Charge transfer with four strictly correlated electrons on 9 sites of a simple cubic lattice

A finite lattice model has four electrons, at most one per site. The sites are A (1,0,0), B (3,0,0), C (0,1,0), D (1,1,0), E (2,1,0), F (3,1,0), G (4,1,0), H (2,2,0), J (3,0,1). The Coulomb pair energy 100/r is rounded to w = 100, 71, 58, 50, 45, 41, 33, 32, 30, 25 at squared distances r² = 1, 2, 3, 4, 5, 6, 9, 10, 11, 16. For 0 ≤ x ≤ 0.7 the mean occupations are ρ = A 1 − x, B 0.45, C 0.25, D 0.3 + x, E 0.4, F 0.35, G 0.15 + x, H 0.2, J 0.9 − x. A plan is a mixture of configurations (lists of occupied sites) with these means, and V(x) is the least mean repulsion of any plan.

The pair energies are
   B  C   D   E   F   G   H   J
A 50 71 100  71  45  32  45  45
B    32  45  71 100  71  45 100
C       100  50  33  25  45  30
D           100  50  33  71  41
E               100  50 100  58
F                   100  71  71
G                        45  58
H                            41

Lower bounds. For a potential u on the sites, let c be the least of repulsion minus summed u over the 126 configurations. Averaging over a plan gives V(x) ≥ c + Σ u_i ρ_i(x), a line of slope u_D + u_G − u_A − u_J. Each u below is optimal at the stated x, and a configuration that attains c is in brackets.
1. At x = 0, u = (65, 81, 11, 68, 82, 52, 0, 13, 61) has c = 345 − 239 = 106 (ABCE) and Σuρ = 233.1 − 58x, so V ≥ 339.1 − 58x.
2. At x = 0.7, u = (45, 30, 18, 104, 84, 59, 8, 24, 0) has c = 331 − 187 = 144 (ABDG) and Σuρ = 154.45 + 67x, so V ≥ 298.45 + 67x.
3. Lines 1 and 2 cross at x ≈ 0.33, where u = (46, 61, 3, 72, 83, 49, 0, 25, 33) has c = 345 − 193 = 152 (ABCE) and Σuρ = 180.85 − 7x, so V ≥ 332.85 − 7x.
4. Lines 1 and 3 cross at x ≈ 0.12, where u = (46, 70, 3, 63, 74, 49, 0, 16, 42) has c = 345 − 193 = 152 (ABCE) and Σuρ = 184.9 − 25x, so V ≥ 336.9 − 25x.
5. Lines 2 and 3 cross at x ≈ 0.46, where u = (46, 46, 19, 90, 85, 51, 0, 25, 16) has c = 345 − 196 = 149 (ABCE) and Σuρ = 169.7 + 28x, so V ≥ 318.7 + 28x.
6. Lines 1 and 4 cross at x ≈ 0.07, where u = (54, 72, 9, 66, 71, 43, 0, 11, 50) has c = 345 − 206 = 139 (ABCE) and Σuρ = 199.1 − 38x, so V ≥ 338.1 − 38x.
7. Lines 3 and 4 cross at x ≈ 0.23, where u = (46, 64, 0, 68, 82, 52, 0, 25, 33) has c = 345 − 192 = 153 (ABCE) and Σuρ = 180.9 − 11x, so V ≥ 333.9 − 11x.
8. Lines 3 and 5 cross at x ≈ 0.40, where u = (46, 46, 1, 72, 85, 51, 0, 25, 16) has c = 345 − 178 = 167 (ABCE) and Σuρ = 159.8 + 10x, so V ≥ 326.8 + 10x.
9. Lines 2 and 5 cross at x ≈ 0.52, where u = (30, 30, 3, 74, 69, 59, 8, 9, 0) has c = 331 − 142 = 189 (ABDG) and Σuρ = 117.7 + 52x, so V ≥ 306.7 + 52x.
10. Lines 4 and 6 cross at x ≈ 0.09, where u = (52, 70, 9, 66, 71, 43, 0, 13, 48) has c = 345 − 202 = 143 (ABCE) and Σuρ = 194.8 − 34x, so V ≥ 337.8 − 34x.
11. Lines 4 and 7 cross at x ≈ 0.21, where u = (46, 69, 0, 63, 77, 52, 0, 20, 38) has c = 345 − 192 = 153 (ABCE) and Σuρ = 183.15 − 21x, so V ≥ 336.15 − 21x.
12. Lines 3 and 7 cross at x ≈ 0.26, where u = (46, 61, 3, 71, 82, 49, 0, 25, 33) has c = 345 − 192 = 153 (ABCE) and Σuρ = 180.15 − 8x, so V ≥ 333.15 − 8x.
13. Lines 3 and 8 cross at x ≈ 0.36, where u = (46, 46, 3, 72, 83, 49, 0, 25, 18) has c = 345 − 178 = 167 (ABCE) and Σuρ = 160.6 + 8x, so V ≥ 327.6 + 8x.
14. Lines 4 and 11 cross at x ≈ 0.19, where u = (46, 69, 3, 63, 74, 49, 0, 17, 41) has c = 345 − 192 = 153 (ABCE) and Σuρ = 183.75 − 24x, so V ≥ 336.75 − 24x.

Upper bounds. At both ends, and wherever the highest line changes, a plan attains it:
x = 0: 0.25 ADFJ + 0.2 ABHJ + 0.15 AEGJ + 0.1 ABCE + 0.1 ABEJ + 0.1 ACFJ + 0.05 ABDJ + 0.05 ACEJ costs 0.25·352 + 0.2·326 + 0.15·314 + 0.1·345 + 0.1·395 + 0.1·295 + 0.05·381 + 0.05·325 = 339.1.
Lines 1 and 6, x = 1/20 = 0.05: 0.3 ADFJ + 0.2 ABHJ + 0.2 AEGJ + 0.15 ABCE + 0.05 ABDJ + 0.05 ACFJ + 0.05 BCEJ costs 0.3·352 + 0.2·326 + 0.2·314 + 0.15·345 + 0.05·381 + 0.05·295 + 0.05·341 = 336.2.
Lines 6 and 10, x = 0.3/4 = 0.075: 0.325 ADFJ + 0.2 ABHJ + 0.175 AEGJ + 0.15 ABCE + 0.075 BCEJ + 0.025 ABDG + 0.025 ACFJ + 0.025 ADGJ costs 0.325·352 + 0.2·326 + 0.175·314 + 0.15·345 + 0.075·341 + 0.025·331 + 0.025·295 + 0.025·309 = 335.25.
Lines 10 and 4, x = 0.9/9 = 0.1: 0.35 ADFJ + 0.2 ABHJ + 0.15 ABCE + 0.15 AEGJ + 0.05 ABDG + 0.05 BCEJ + 0.05 CEGJ costs 0.35·352 + 0.2·326 + 0.15·345 + 0.15·314 + 0.05·331 + 0.05·341 + 0.05·271 = 334.4.
Lines 4 and 14, x = 0.15: 0.35 ADFJ + 0.15 ABCE + 0.15 ABHJ + 0.15 AEGJ + 0.05 ABDG + 0.05 BCEG + 0.05 BDHJ + 0.05 CEGJ costs 0.35·352 + 0.15·345 + 0.15·326 + 0.15·314 + 0.05·331 + 0.05·299 + 0.05·343 + 0.05·271 = 333.15.
Lines 14 and 11, x = 0.6/3 = 0.2: 0.35 ADFJ + 0.2 AEGJ + 0.1 ABCE + 0.1 BCEG + 0.1 BDHJ + 0.05 ABCH + 0.05 ABDG + 0.05 ABHJ costs 0.35·352 + 0.2·314 + 0.1·345 + 0.1·299 + 0.1·343 + 0.05·288 + 0.05·331 + 0.05·326 = 331.95.
Lines 11 and 7, x = 2.25/10 = 0.225: 0.35 ADFJ + 0.2 AEGJ + 0.125 BDHJ + 0.1 BCEG + 0.075 ABCE + 0.075 ABCH + 0.05 ABDG + 0.025 ABEG costs 0.35·352 + 0.2·314 + 0.125·343 + 0.1·299 + 0.075·345 + 0.075·288 + 0.05·331 + 0.025·345 = 331.425.
Lines 7 and 12, x = 0.75/3 = 0.25: 0.35 ADFJ + 0.2 AEGJ + 0.15 BCEG + 0.1 BDHJ + 0.05 ABCE + 0.05 ABCH + 0.05 ABDG + 0.05 ABDH costs 0.35·352 + 0.2·314 + 0.15·299 + 0.1·343 + 0.05·345 + 0.05·288 + 0.05·331 + 0.05·356 = 331.15.
Lines 12 and 3, x = 0.3: 0.35 ADFJ + 0.2 BCEG + 0.15 ABDH + 0.15 AEGJ + 0.05 ABDG + 0.05 BDHJ + 0.05 CEGJ costs 0.35·352 + 0.2·299 + 0.15·356 + 0.15·314 + 0.05·331 + 0.05·343 + 0.05·271 = 330.75.
Lines 3 and 13, x = 5.25/15 = 0.35: 0.35 ADFJ + 0.2 BCEG + 0.15 ABDH + 0.1 AEGJ + 0.05 ABDG + 0.05 BDGH + 0.05 CEGJ + 0.05 DEGJ costs 0.35·352 + 0.2·299 + 0.15·356 + 0.1·314 + 0.05·331 + 0.05·310 + 0.05·271 + 0.05·340 = 330.4.
Lines 13 and 8, x = 0.8/2 = 0.4: 0.35 ADFJ + 0.2 BCEG + 0.1 ABDH + 0.1 BDGH + 0.1 DEGJ + 0.05 ABDG + 0.05 ACEG + 0.05 AEGJ costs 0.35·352 + 0.2·299 + 0.1·356 + 0.1·310 + 0.1·340 + 0.05·331 + 0.05·299 + 0.05·314 = 330.8.
Lines 8 and 5, x = 8.1/18 = 0.45: 0.35 ADFJ + 0.15 BCEG + 0.15 BDGH + 0.1 ACEG + 0.1 DEGJ + 0.05 ABDG + 0.05 ABDH + 0.05 BDEG costs 0.35·352 + 0.15·299 + 0.15·310 + 0.1·299 + 0.1·340 + 0.05·331 + 0.05·356 + 0.05·370 = 331.3.
Lines 5 and 9, x = 12/24 = 0.5: 0.3 ADFJ + 0.2 BDGH + 0.15 ACEG + 0.15 BDEG + 0.05 ABDG + 0.05 BCEG + 0.05 CDFJ + 0.05 DEGJ costs 0.3·352 + 0.2·310 + 0.15·299 + 0.15·370 + 0.05·331 + 0.05·299 + 0.05·325 + 0.05·340 = 332.7.
Lines 9 and 2, x = 8.25/15 = 0.55: 0.2 ADFJ + 0.2 BDEG + 0.2 BDGH + 0.15 ACEG + 0.1 CDFJ + 0.05 ABDG + 0.05 ADFG + 0.05 DEGJ costs 0.2·352 + 0.2·370 + 0.2·310 + 0.15·299 + 0.1·325 + 0.05·331 + 0.05·360 + 0.05·340 = 335.3.
x = 0.7: 0.2 ADFG + 0.2 BDEG + 0.2 BDGH + 0.15 CDEG + 0.1 CDFJ + 0.05 ABDG + 0.05 ADFJ + 0.05 DEGJ costs 0.2·360 + 0.2·370 + 0.2·310 + 0.15·358 + 0.1·325 + 0.05·331 + 0.05·352 + 0.05·340 = 345.35.
Mixing neighbouring plans attains it in between, so V is exact throughout. Its greatest sag below its end-to-end chord is 11.87, and relative to that the largest gap was 87% with 2 lines, 18% with 3 or 4, 6.9% with 5 to 7, 3.9% with 8, 0.90% with 9 or 10, 0.74% with 11 or 12 and 0.32% with 13.

At a kink two potentials are optimal, so their difference stops a combination of counts n from fluctuating:
x | slope | in every optimal plan
0.05 | −58 → −38 | 11n(G) + 9n(CDH) + 2n(BF) = 11, and also n(BFG) = 1
0.075 | −38 → −34 | n(H) − n(ABJ) = −2
0.1 | −34 → −25 | 4n(F) + 3n(EH) + 2n(BG) + n(D) = 5, and also n(DEH) = 1
0.15 | −25 → −24 | n(H) − n(BJ) = −1
0.2 | −24 → −21 | n(EFH) − n(CJ) = 0
0.225 | −21 → −11 | n(DEH) − n(BJ) = 0
0.25 | −11 → −8 | n(CD) − n(BF) = 0
0.3 | −8 → −7 | n(DE) = 1
0.35 | −7 → 8 | n(BJ) = 1
0.4 | 8 → 10 | n(EF) − n(CJ) = 0
0.45 | 10 → 28 | n(CD) = 1
0.5 | 28 → 52 | n(FG) = 1
0.55 | 52 → 67 | 2n(D) + n(ACEH) = 3
For any bias b between 28 and 52, V(x) − bx is least at x = 0.5.